A few dressed operators in place of all of T1 and T2: 8 electrons in 6 orbitals of the anion [CH2-]C1=NCN1 with its C1–C2 bond stretched to 2.05 Å

The anion C₃H₅N₂⁻ (SMILES [CH2-]C1=NCN1, with its heavy atoms numbered from the left), with its C1–C2 bond stretched from 1.35 to 2.05 Å. Bond lengths in Å: C2–N3 1.35. We keep 8 electrons in 6 delocalized RHF/6-31G orbitals, named by their main parts, and freeze the other 30. Filled in the mean field: 1 = sp(N5) + π(C2–N3), 2 = σ(C1–C2), 3 = sp(N5) − π(C2–N3), 4 = p(C1). Empty: 5 = π*(C2–N3), 6 = σ*(C1–C2).

H = Σ h_pq E_pq + ½ Σ (pq|rs)(E_pq E_rs − δ_qr E_ps), where E_pq = a_p†a_q + b_p†b_q, and a and b annihilate up and down electrons. Our bounds are for this finite model, defined by these rounded integrals, with h_pq = h_qp, (pq|rs) = (qp|rs) = (rs|pq) and all others zero. Repulsion integrals under 15 were replaced by their mean field. All energies are in millihartree.
h11 = −2427, h22 = −2701, h33 = −2182, h44 = −1912, h55 = −2162, h66 = −2177, h12 = −71, h13 = 30, h14 = −32, h15 = −140, h16 = −31, h23 = 19, h25 = 56, h26 = 139, h34 = 36, h35 = 179, h45 = −60
(11|11) = 545, (11|22) = 286, (11|33) = 351, (11|44) = 182, (11|55) = 336, (11|66) = 243, (22|22) = 560, (22|33) = 293, (22|44) = 342, (22|55) = 417, (22|66) = 495, (33|33) = 437, (33|44) = 195, (33|55) = 408, (33|66) = 249, (44|44) = 477, (44|55) = 245, (44|66) = 440, (55|55) = 492, (55|66) = 348, (66|66) = 571
(12|12) = 19, (13|13) = 105, (15|15) = 46, (23|23) = 15, (24|24) = 18, (25|25) = 41, (26|26) = 129, (34|34) = 18, (35|35) = 104, (45|45) = 30, (46|46) = 24, (56|56) = 19
(11|12) = −34, (11|13) = 125, (11|15) = −37, (11|23) = −21, (11|26) = −52, (11|35) = −63, (11|45) = 27, (22|12) = 38, (22|13) = −40, (22|14) = 15, (22|15) = 66, (22|25) = −23, (22|26) = −74, (22|34) = −21, (22|35) = −72, (33|13) = −34, (33|14) = −17, (33|15) = −15, (33|26) = −56, (33|34) = 44, (33|35) = 53, (33|45) = 52, (44|12) = 26, (44|13) = −21, (44|14) = 19, (44|15) = 17, (44|16) = 15, (44|26) = 83, (44|34) = −38, (44|45) = −66, (55|13) = −61, (55|15) = 47, (55|16) = −17, (55|26) = −99, (55|34) = 21, (55|35) = −20, (55|45) = 43, (66|12) = 40, (66|13) = −32, (66|14) = 19, (66|15) = 47, (66|26) = 37, (66|34) = −34, (66|35) = −48, (66|45) = −41
(12|13) = −22, (12|15) = 17, (13|15) = −37, (13|23) = −16, (13|34) = −16, (13|35) = −42, (15|26) = −28, (15|35) = −37, (16|26) = 21, (23|25) = −18, (23|35) = 16, (24|46) = 17, (25|56) = −24, (26|35) = 32, (26|45) = −38, (34|35) = 32, (34|45) = 18

Can we bound the energy E of the lowest singlet to within 0.3 with a few well-chosen sums of cubic operators? The variational 2-RDM (two-electron reduced density matrix) lower bound, or bootstrap, is a semidefinite program. Its unknowns are the one- and two-body moments (expectation values), and it minimizes ⟨H⟩ under conditions that the true state meets. The moments that it finds, the minimizer, need not be those of any state. They can be taken real, and averaged over spin rotations. We start with the sum rules ⟨N⟩ = 8, ⟨E_pq N⟩ = 8⟨E_pq⟩ and ⟨S²⟩ = 0, and with ⟨O†O⟩ ≥ 0 for every O that removes two electrons (the P condition), adds two (Q) or moves one (G). The three-index conditions T1 and T2 are large, so we impose them only on a few chosen operators, such as eigenvectors of their matrices at the current minimizer. Each can give a separate inequality, or a row of a small matrix, which covers their combinations too. At each step we try further conditions, shortlist them by their results, and from that list keep the cheapest that meets the target, or else the cheapest that gains at least two thirds as much as the best.

For orbital 1, say, α1 = a1†a1, β1 = b1†b1, α1′ = 1 − α1, n1 = E11, m1 = 2 − n1, S1 is its spin, and z1 and d1 project on zero and double occupation. A configuration lists the number of electrons in each orbital. The upper bound comes from a trial state, here the lowest singlet eigenvector, at −10229.600. Its main configurations, with their weights rounded down, are 222200 93.2%, 220220 1.5%, 212111 1.2%, 202202 1.0%, 222110 0.82%, 121220 0.42%. Numbers are computed in floating point unless they are called proved. Proved bounds are rounded outwards. Unproved energies and gains can be off by 1 in their last digit, as we round them so that they add up. Working uses the printed numbers, an expectation value given without working uses the unrounded moments, and a 0 may be a small number rounded.

Step 1. P, Q and G give −10233.745, which leaves a gap of 4.145. We show a few of the moments, rounded, in units of 10⁻⁴. We mostly pick ones that differ a lot from the trial state's, or that a test below depends on.
moment | meaning | trial state | minimizer
m4 | holes in p(C1) | 288 | 423
m2n5 | holes in σ(C1–C2) times electrons in π*(C2–N3) | 229 | 468
m2n6 | holes in σ(C1–C2) times electrons in σ*(C1–C2) | 648 | 837
n5n6 | electrons in π*(C2–N3) times electrons in σ*(C1–C2) | 197 | 493
E52² | a pair from σ(C1–C2) to π*(C2–N3) | −565 | −1235
E62² | a pair from σ(C1–C2) to σ*(C1–C2) | −2057 | −2253
E64² | a pair from p(C1) to σ*(C1–C2) | −809 | −987
Against the trial state, the minimizer changes the terms of H that move no electrons by +6.90. Among the others, it saves most on moving a pair from σ(C1–C2) to π*(C2–N3) (−2.74), then a pair from σ(C1–C2) to σ*(C1–C2) (−2.53), then an electron from σ(C1–C2) to σ*(C1–C2) (−1.67).
With K = n5 + n6 electrons excited, ⟨K(K − 1)⟩/⟨K⟩ would be 1 for double excitations alone. It is 0.95 in the trial state and 1.27 in the minimizer, whose excitations come in larger bunches.

Erdahl's T1 condition is ⟨O†O + OO†⟩ ≥ 0 for any sum O of products of three annihilators. The three-body terms cancel. T2 is like T1, but for products of a creator followed by two annihilators.
We count one eigenvector for each spin multiplet, and mark the quartets with a star. T1's lowest eigenvalues are −77, −56, −42, −39, −33, −22, −18, −8.2, −3.9, −2.1. T2's lowest eigenvalues are −106, −93, −91, −85, −81, −72, −71, −66*, −66, −64, −62, −55*. The lowest eigenvector of T2 begins 0.65 a6†b5a5 − 0.27 a6†b6a6 − 0.25 b2†b6b2 − 0.20 a2†b6a2 + 0.20 b5†b6b5. These terms carry 64% of its weight, and on their own give ⟨O†O + OO†⟩ = 2037, so the small terms are what makes it negative.

To find the numbered tests, we scan thousands of simple three-index inequalities at the minimizer, and pick a few that it breaks, favouring short ones with a large estimated gain.

(1) This tests the amplitude for moving a pair from p(C1) to σ*(C1–C2) with the T1 operators u = a2a6b6, v = a1a6b6 and w = a2a4b4, writing (u,v) for ⟨u†v + vu†⟩.
(u,u) = ⟨α2α6β6 + α2′α6′β6′⟩ = ⟨½ m2 + d6 − ½ m2n6⟩ = ½(512) + 170 − ½(837) = 7.5
(v,v) = ⟨α1α6β6 + α1′α6′β6′⟩ = ⟨½ m1 + d6 − ½ m1n6⟩ = ½(107) + 170 − ½(57) = 195
(w,w) = ⟨α2α4β4 + α2′α4′β4′⟩ = ⟨1 − ½ m2 − m4 + z4 + ½ m2m4⟩ = 10000 − ½(512) − 423 + 57 + ½(308) = 9532
(u,v) = ⟨−a2†a1 + a2†a1α6 + a2†a1β6⟩ = ⟨−½ E21 + ½ E21n6⟩ = −½(−45) + ½(−101) = −28
(u,w) = ⟨a6†b6†b4a4⟩ = ⟨½ E64²⟩ = ½(−987) = −493.5
(v,w) = 0
For O = 20u + 3v + w, (O,O) = 400(7.5) + 9(195) + 9532 + 120(−28) + 40(−493.5) + 6(0) = −8813, which is impossible. The trial state gives 4299.

T2′ extends T2 by letting each of its two squares add its own single annihilators, on any of the same orbitals, to O. Three sets in braces give the orbitals for each of O's three factors. Eigenvectors halfway to the trial state are taken at the mean of its moments and the minimizer's. Hastings's perturbative operators are [T, a_p] for empty p and [T†, a_p] for filled p, where T = ½ Σ (pi|qj) E_pi E_qj/(ε_i + ε_j − ε_p − ε_q), over filled i, j and empty p, q, has the double excitations of first-order perturbation theory, and ε is the diagonal of the Fock matrix.
A condition's cost is its number of Lagrange multipliers: one for an equation or inequality, and r(r + 1)/2 for each spin block with r rows, which makes 2034 for P, Q and G. Its gain is the rise in the bound when we add it and solve again.
To search for good orbitals for a type of condition, we estimate the gains of many choices, solve with up to three of the most promising, and list the best. Other candidates may just take the orbitals of a numbered test. In all we solve with 13 conditions, and list 11.
condition | cost | gain
lowest T1 eigenvector | 1 | 0.719
lowest T2 eigenvector | 1 | 0.789
(1) with any coefficients | 6 | 0.179
10 lowest T1 eigenvectors as separate inequalities | 10 | 1.163
10 lowest T2 eigenvectors as separate inequalities | 10 | 1.236
10 lowest T2 eigenvectors as one matrix | 46 | 1.380
10 lowest T2 eigenvectors halfway to the trial state as one matrix | 46 | 1.831
10 lowest T1 eigenvectors as one matrix | 55 | 1.382
T2 on {2,5}†{2,5}{2,6} | 126 | 0.505
T2′ on the commutators [H, a_p] | 171 | 0.000
T2′ on the perturbative operators | 171 | 0.181
We keep the 10 lowest T2 eigenvectors as separate inequalities, and the gap falls to 2.909.

Step 2.
moment | meaning | trial state | minimizer
m4 | holes in p(C1) | 288 | 371
n6 | electrons in σ*(C1–C2) | 463 | 545
z2 | σ(C1–C2) empty | 119 | 140
S2·S6 | spin correlation of σ(C1–C2) and σ*(C1–C2) | −142 | −158
E62 | an electron from σ(C1–C2) to σ*(C1–C2) | 827 | 834

T1's lowest eigenvalues are −26, −24, −20, −14, −12, −4.9, −3.9, −1.2. T2's lowest eigenvalues are −34, −32, −30, −28, −25, −25*, −24, −23*, −22, −21, −20, −18. The lowest eigenvector of T2 begins 0.26 a5†b5a5 + 0.24 a5†a6b2 + 0.22 a6†b5a3 + 0.21 a4†b2a2 − 0.20 a5†b6a2. These terms carry 26% of its weight, and on their own give ⟨O†O + OO†⟩ = 58.

(2) This tests the amplitude for moving an electron from orbital 1 to σ(C1–C2) with the T2 operators u = b2†a2a6, v = b1†a2a6 and w = b2†a1a6.
(u,u) = ⟨α2β2′α6 + α2′β2α6′⟩ = ⟨½ m2 − z2 + ⅔ S2·S6⟩ = −3, which is already impossible
(v,v) = ⟨β1′α2α6 + β1α2′α6′⟩ = ⟨½ m2 − ¼ m1m2 + ¼ m1n6 − ¼ m2n6 + ⅓ S1·S2 + ⅓ S1·S6 + ⅓ S2·S6⟩ = 1
(w,w) = ⟨α1β2′α6 + α1′β2α6′⟩ = ⟨½ m1 − ¼ m1m2 − ¼ m1n6 + ¼ m2n6 + ⅓ S1·S2 + ⅓ S1·S6 + ⅓ S2·S6⟩ = 165
(u,v) = ⟨b2†b1α2′ − b2†b1α6⟩ = ⟨½ m2E21 − ⅓ E21n6 − ⅙ E61E26⟩ = −1
(u,w) = ⟨−a2†a1 + a2†a1β2′ + a2†a1α6⟩ = ⟨−½ E21 + ½ m2E21 + ⅙ E21n6 − ⅙ E61E26⟩ = −25
(v,w) = ⟨−a2†b2†b1a1⟩ = ⟨−½ E21²⟩ = −10
For O = 6u + 2v + w, (O,O) = 36(−3) + 4(1) + 165 + 24(−1) + 12(−25) + 4(−10) = −303, which is impossible. The trial state gives 81. Mixing in 303/384 ≈ 79% of the trial state would repair it, so alone it can close at most that much of the gap.

We solve with 11 conditions, and list 9.
condition | cost | gain
lowest T1 eigenvector | 1 | 0.142
lowest T2 eigenvector | 1 | 0.191
(2) alone | 1 | 0.089
8 lowest T1 eigenvectors as separate inequalities | 8 | 0.313
10 lowest T2 eigenvectors as separate inequalities | 10 | 0.509
8 lowest T1 eigenvectors as one matrix | 36 | 0.499
10 lowest T2 eigenvectors as one matrix | 39 | 0.774
T1 on {2,4}{2,6}{1,4,6} | 130 | 0.022
10 lowest T2 eigenvectors in one matrix with those kept | 159 | 1.182
We keep the 10 lowest T2 eigenvectors in one matrix with those kept, and the gap falls to 1.727.

Step 3.
moment | meaning | trial state | minimizer
m4 | holes in p(C1) | 288 | 369
z2 | σ(C1–C2) empty | 119 | 126
S2·S6 | spin correlation of σ(C1–C2) and σ*(C1–C2) | −142 | −158
S4·S5 | spin correlation of p(C1) and π*(C2–N3) | −151 | −190
E62 | an electron from σ(C1–C2) to σ*(C1–C2) | 827 | 881

T1's lowest eigenvalues are −16, −14, −9.7, −6.6, −3.5, −1.6, −0.3. T2's lowest eigenvalues are −22, −21, −20, −20, −18*, −18, −16, −16, −14*, −14, −14, −13*. The lowest eigenvector of T2 begins 0.47 a2†b5a3 + 0.27 b2†b5b3 + 0.22 b2†b6b2 − 0.21 a2†a5b3 + 0.20 a6†b5a3. These terms carry 43% of its weight, and on their own give ⟨O†O + OO†⟩ = 498.

(3) This tests the amplitude for moving an electron from orbital 1 to σ(C1–C2) with the T2 operators u = b2†a2a6, v = b2†a1a6 and w = b4†a4a6.
(u,u) = ⟨α2β2′α6 + α2′β2α6′⟩ = ⟨½ m2 − z2 + ⅔ S2·S6⟩ = ½(466) − 126 + ⅔(−158) ≈ 1.7
(v,v) = ⟨α1β2′α6 + α1′β2α6′⟩ = ⟨½ m1 − ¼ m1m2 − ¼ m1n6 + ¼ m2n6 + ⅓ S1·S2 + ⅓ S1·S6 + ⅓ S2·S6⟩ = ½(103) − ¼(35) − ¼(46) + ¼(712) + ⅓(−5) + ⅓(0) + ⅓(−158) ≈ 155
(w,w) = ⟨α4β4′α6 + α4′β4α6′⟩ = ⟨½ m4 − z4 + ⅔ S4·S6⟩ = ½(369) − 46 + ⅔(19) ≈ 151
(u,v) = ⟨−a2†a1 + a2†a1β2′ + a2†a1α6⟩ = ⟨−½ E21 + ½ m2E21 + ⅙ E21n6 − ⅙ E61E26⟩ = −½(−43) + ½(−44) + ⅙(−91) − ⅙(46) ≈ −23.3
(u,w) = ⟨−a2†b4†b2a4⟩ = ⟨⅔ S2·S4⟩ = ⅔(−23) ≈ −15.3
(v,w) = ⟨−a4†b2†b4a1⟩ = ⟨⅙ E21m4 − ⅓ E24E41⟩ = ⅙(−5) − ⅓(−1) = −0.5
For O = 12u + 2v + w, (O,O) = 144(1.7) + 4(155) + 151 + 48(−23.3) + 24(−15.3) + 4(−0.5) ≈ −472, which is impossible. The trial state gives 223. So alone it can close at most 472/695 ≈ 68% of the gap.

We solve with 12 conditions, and list 11.
condition | cost | gain
(3) alone | 1 | 0.015
7 lowest T1 eigenvectors as separate inequalities | 7 | 0.141
10 lowest T2 eigenvectors as separate inequalities | 10 | 0.236
5 lowest T1 eigenvectors halfway to the trial state as one matrix | 15 | 0.244
7 lowest T1 eigenvectors as one matrix | 28 | 0.222
10 lowest T2 eigenvectors as one matrix | 39 | 0.359
10 lowest T2 eigenvectors halfway to the trial state as one matrix | 39 | 0.447
T2′ on the commutators [H, a_p] | 171 | 0.000
T2′ on the perturbative operators | 171 | 0.000
T1 on {2}{2,4,6}{1,3,4,5,6} | 259 | 0.013
10 lowest T2 eigenvectors in one matrix with those kept | 340 | 0.540
We keep the 10 lowest T2 eigenvectors halfway to the trial state as one matrix, and the gap falls to 1.280.

Step 4.
moment | meaning | trial state | minimizer
m4 | holes in p(C1) | 288 | 348
n6 | electrons in σ*(C1–C2) | 463 | 513
S4·S5 | spin correlation of p(C1) and π*(C2–N3) | −151 | −181
E62 | an electron from σ(C1–C2) to σ*(C1–C2) | 827 | 868
E62E54 | electrons from σ(C1–C2) to σ*(C1–C2) and from p(C1) to π*(C2–N3) | 2096 | 2221
Against the trial state, the minimizer changes the terms of H that move no electrons by +3.49. Among the others, it saves most on moving two electrons from σ(C1–C2) and p(C1) to π*(C2–N3) and σ*(C1–C2) (−0.95), then an electron from σ(C1–C2) to σ*(C1–C2) (−0.92), then a pair from σ(C1–C2) to σ*(C1–C2) (−0.65).

T1's lowest eigenvalues are −12, −7.0, −5.8, −5.4, −3.5, −0.6. T2's lowest eigenvalues are −14, −13, −12, −11, −10, −9.7, −9.4*, −9.3, −8.5, −8.4*, −8.3, −8.2*. The lowest eigenvector of T2 begins 0.40 a2†a5b3 − 0.24 a5†b5a5 − 0.23 a6†b5a5 − 0.23 a2†a5b1 + 0.21 b2†b5b3. These terms carry 37% of its weight, and on their own give ⟨O†O + OO†⟩ = 46.

condition | cost | gain
lowest T1 eigenvector | 1 | 0.115
6 lowest T1 eigenvectors as separate inequalities | 6 | 0.127
10 lowest T2 eigenvectors as separate inequalities | 10 | 0.101
20 lowest T2 eigenvectors as separate inequalities | 20 | 0.113
6 lowest T1 eigenvectors as one matrix | 21 | 0.144
10 lowest T2 eigenvectors as one matrix | 39 | 0.163
T2 on {3,4,5}†{5}{1,3} | 99 | 0.001
10 lowest T2 eigenvectors in one matrix with those kept | 589 | 0.433
We keep the 10 lowest T2 eigenvectors in one matrix with those kept, and the gap falls to 0.847.

Step 5.
moment | meaning | trial state | minimizer
m4 | holes in p(C1) | 288 | 313
m4n6 | holes in p(C1) times electrons in σ*(C1–C2) | 204 | 241
S4·S5 | spin correlation of p(C1) and π*(C2–N3) | −151 | −164
E62 | an electron from σ(C1–C2) to σ*(C1–C2) | 827 | 816
E52E64 | electrons from σ(C1–C2) to π*(C2–N3) and from p(C1) to σ*(C1–C2) | −838 | −911

T1's lowest eigenvalues are −5.6, −3.4, −2.2, −1.5. T2's lowest eigenvalues are −5.7, −5.6, −5.2, −5.1, −4.8, −4.6*, −4.6, −4.0, −3.8, −3.7, −3.5*, −3.3.

condition | cost | gain
4 lowest T1 eigenvectors as separate inequalities | 4 | 0.062
3 lowest T1 eigenvectors halfway to the trial state as one matrix | 6 | 0.062
4 lowest T1 eigenvectors as one matrix | 10 | 0.065
10 lowest T2 eigenvectors as separate inequalities | 10 | 0.084
10 lowest T2 eigenvectors halfway to the trial state as one matrix | 39 | 0.169
10 lowest T2 eigenvectors as one matrix | 46 | 0.129
10 lowest T2 eigenvectors in one matrix with those kept | 939 | 0.227
We keep the 10 lowest T2 eigenvectors halfway to the trial state as one matrix, and the gap falls to 0.678.

Step 6.
moment | meaning | trial state | minimizer
m4 | holes in p(C1) | 288 | 334
n5 | electrons in π*(C2–N3) | 769 | 814
S4·S5 | spin correlation of p(C1) and π*(C2–N3) | −151 | −173
E54 | an electron from p(C1) to π*(C2–N3) | 1271 | 1304
E62 | an electron from σ(C1–C2) to σ*(C1–C2) | 827 | 847

T1's lowest eigenvalues are −7.1, −3.5, −1.7, −1.1. T2's lowest eigenvalues are −4.3, −4.0, −3.9*, −3.7, −3.5, −3.2, −3.1, −2.9*, −2.9, −2.6*, −2.6, −2.4. The lowest eigenvector of T1 begins 0.83 b5a5b3 − 0.40 b5a5b1 + 0.16 b5a4b3 − 0.12 b6a6b4 + 0.10 b5a5b2. These terms carry 90% of its weight, and on their own give ⟨O†O + OO†⟩ = 26.

condition | cost | gain
lowest T1 eigenvector | 1 | 0.043
4 lowest T1 eigenvectors as separate inequalities | 4 | 0.047
3 lowest T1 eigenvectors halfway to the trial state as one matrix | 6 | 0.048
4 lowest T1 eigenvectors as one matrix | 10 | 0.050
10 lowest T2 eigenvectors as separate inequalities | 10 | 0.053
10 lowest T2 eigenvectors as one matrix | 34 | 0.071
10 lowest T2 eigenvectors halfway to the trial state as one matrix | 34 | 0.085
10 lowest T2 eigenvectors in one matrix with those kept | 1254 | 0.209
We keep the 10 lowest T2 eigenvectors in one matrix with those kept, and the gap falls to 0.469.

We stop here, at our limit of six steps.

These six additions cost 2090, and fall short of the target. Leaving out each addition in turn would lose 0.000, 0.000, 0.000, 0.000, 0.000 and 0.209. For comparison, P, Q and G would leave 1.775 with all of T1 at a cost of 2695, or 0.232 with all of T2′ at a cost of 30201.

For the conditions that we kept, the Lagrange multipliers write H as a constant plus terms with nonnegative expectation values (a sum-of-squares certificate, too long to print). Rounding them and the trial state, checking in exact arithmetic and rounding the result outwards proves −10230.069 ≤ E ≤ −10229.599.
Evaluating the certificate in the trial state shows where the remaining gap is, rounded so as to add up: 0.039 in Q, 0.171 in G and 0.259 in step 6's addition. The other conditions have under 0.001 each.